Delsarte–Yudin and Cohn–Woo three-point bounds for 19 particles on the sphere S³ with the Riesz repulsion 1/r⁶

N = 19 classical particles lie on the unit sphere in ℝ⁴, and r is the chord between two. The energy E sums 1/r⁶ over all 171 pairs, and E₀ is its minimum.

Bounds are rounded outwards (lower ones down, upper ones up). The percentages that pairs and triples leave or close come from the printed bounds.

With t = x·y = 1 − r²/2, a pair has f(t) = 1/(2 − 2t)³. The zonal polynomials of S³ are P₁ = t, P₂ = (4t² − 1)/3, P₃ = 2t³ − t, P₄ = (16t⁴ − 12t² + 1)/5, P₅ = (16t⁵ − 16t³ + 3t)/3, … By the addition theorem, each structure factor S_k = 1 + (2/19) Σ_pairs P_k(t) is a sum of squares. For h = Σ c_k P_k,
E = 180.5 c₀ − 9.5 h(1) + Σ_pairs (f − h) + 9.5 Σ_(k≥1) c_k S_k,
so E₀ ≥ 180.5 c₀ − 9.5 h(1) if h ≤ f and c₁, c₂, … ≥ 0.

Where should h touch f? The uniform moments are ⟨t^j⟩ = 0, 1/4, 0, 1/8, 0, … If S₁ to S_m vanished, a particle's 18 partners would have Σ t^j = 19⟨t^j⟩ − 1 = −1, 15/4, −1, 11/8, −1, … up to j = m. Rule m, the Gauss or Radau quadrature for these sums, puts w partners at each root t of a polynomial. As f's derivatives are nonnegative, its Hermite interpolant there is an h ≤ f. Each has c_k ≥ 0, and proves E₀ ≥ 9.5 Σ w f. The last column is the rule's own 1 + Σ w P_(m+1)(t), which no real configuration can make negative. All entries are calculated from the unrounded t and w.
m | polynomial | t (w) | f(t) | lower bound | S_(m+1)
1 | 18t + 1 | −1/18 (18) | 0.1063 | 18.1 | −4.9
2 | (t + 1)(68t − 11) | −1 (3.37), 0.162 (14.63) | 0.01563, 0.2122 | 30.0 | −4.6
3 | 56t² + 12t − 11 | −0.563 (7.98), 0.349 (10.02) | 0.03273, 0.4527 | 45.56 | −1.4
4 | (t + 1)(66t² + 2t − 11) | −1 (0.9), −0.424 (8.36), 0.393 (8.74) | 0.01563, 0.04332, 0.5600 | 50.07 | 0.38
At m = 5, 10t³ + 12t² − t − 2 has a root outside (−1, 1). Rule 4 has S₆ = 4.5, S₇ = −0.19, S₈ = 0.25, S₉ = 0.23, S₁₀ = 2.0. Imposing S_k ≥ 0 up to k = 18 gives 50.12.

For an explicit h of degree 4, round the nodes to −1, −0.4, −0.4, 0.4, 0.4 (doubled where h is tangent). Calculated unrounded and shown to 4 decimals, f's divided differences are
order 0: 0.0156, 0.0456, 0.0456, 0.5787, 0.5787
order 1: 0.0499, 0.0976, 0.6664, 2.8935
order 2: 0.0796, 0.711, 2.7839
order 3: 0.4511, 2.591
order 4: 1.5286
h = 0.0156 + 0.0499(t + 1) + 0.0796(t + 1)(t + 0.4) + 0.4511(t + 1)(t + 0.4)² + 1.5286(t + 1)(t + 0.4)²(t − 0.4)
= 0.0717 + 0.2519t + 1.2583t² + 2.591t³ + 1.5286t⁴
= 0.5773 + 1.5474 P₁ + 1.8035 P₂ + 1.2955 P₃ + 0.4777 P₄.
Here f − h = (t + 1)(t + 0.4)²(t − 0.4)² f⁽⁵⁾(ξ)/120 ≥ 0, h(1) = 5.7014 and E₀ ≥ 50.0.

Could real particles follow rule 4? Call its shells A, B, C. The polynomials ℓ_a = Σ ℓ_ak P_k that are 1 on shell a and 0 on the others are 0.1038 + 0.0377 P₁ + 0.934 P₂, 0.3045 − 1.2883 P₁ − 1.5927 P₂, 0.5917 + 1.2505 P₁ + 0.6588 P₂. Sums of their products would be uniform averages, so a pair in shell c, at t, would carry 19 Σ ℓ_ak ℓ_bk P_k(t)/n_k − ℓ_a(1)δ_bc − ℓ_b(1)δ_ac triangles with the other sides a and b, where n_k = 1, 4, 9 counts harmonics. The table uses the unrounded t and ℓ, and takes each triangle on one of its sides.
ab on c | Gram determinant | count
AA on A | −4 | −0.112
AB on A | −2.027 | 0.267
AC on A | −0.368 | −0.26
BB on A | −0.718 | −0.766
BC on A | −0.001 | 8.86
CC on A | −0.619 | 0.141
BB on B | 0.309 | 3.071
BC on B | 0.627 | 4.373
CC on B | 0.38 | 3.42
CC on C | 0.658 | 4.457
The count is negative for AA on A, AC on A and BB on A. The count is positive, although a negative determinant forbids the triangle, for AB on A, BC on A and CC on A.

For three distinct particles x, y, z let u = x·y, v = x·z, p = y·z − uv and q = (1 − u²)(1 − v²). The zonal polynomials of the azimuths about x become Q₀ = 1, Q₁ = p, Q₂ = (3p² − q)/2, Q₃ = (5p³ − 3pq)/2, Q₄ = (35p⁴ − 30p²q + 3q²)/8, Q₅ = (63p⁵ − 70p³q + 15pq²)/8, … Averaged over triples, M_k[i, j] = 17⟨u^i v^j Q_k⟩ + ⟨u^(i+j) (1 − u²)^k⟩ is positive semidefinite, by the same addition theorem, and the Gram determinant requires q ≥ p². A semidefinite program adds this up to total degree D, and interval arithmetic verifies its bound.
D | moments | nearest shells t (w) with w > 0.06, uncertified | lower bound | seconds
8 | 40 | −1 (0.7), −0.86 (0.3), −0.41 (8.2), 0.11 (0.1), 0.4 (8.6) | 50.31 | 0.5
10 | 66 | …, −0.78 (0.3), −0.48 (3.5), −0.36 (4.9), 0.39 (4.5), 0.41 (4) | 50.60 | 0.4
12 | 101 | …, −0.55 (0.9), −0.4 (7.4), −0.01 (0.2), 0.4 (8.1), 0.45 (0.4) | 50.74 | 0.9
14 | 146 | …, −0.63 (0.4), −0.41 (7.7), −0.19 (0.3), 0.15 (0.1), 0.4 (8.4) | 50.77 | 5.6
16 | 203 | …, −0.45 (6), −0.3 (1.7), −0.03 (0.8), 0.26 (0.3), 0.41 (7.9) | 51.28 | 22

The best of 1000 numerical descents has, numerically, 5 kinds of site (6 + 6 + 3 + 3 + 1), with t from −0.996 to 0.479. Its verified energy gives 51.28 ≤ E₀ ≤ 52.59. Pairs alone leave 4.7% of the upper bound. Triples close 7.7% of that at D = 8, 19.4% at D = 10, 25.1% at D = 12, 26.3% at D = 14 and 47.0% at D = 16, leaving 2.5%.

At D = 16 the gain over pairs (uncertified) falls to 94% without M₀, 39% without M₁, 74% without M₂ and 61% without M₃. It stays above 95% without any one of q ≥ p², M₄ and M₅. These tests don't cover the other constraints. S₁ to S₈ are 0, 0.0027, 0.00018, 0.064, 0.57, 3.8, 0.28, 0.44 in the relaxed optimum (where 0 means under 10⁻⁴) and 0.00069, 0.011, 0.021, 0.14, 0.45, 3.8, 0.35, 0.44 in the trial. On the trial, the certificate's slack comes from penalized triangles (39%), M₂ (29%), M₁ (13%), M₃ (9%) and smaller terms (10%). No pair's slack can exceed the gap, so interval bounds on it show that a ground state has every r ≥ 0.65.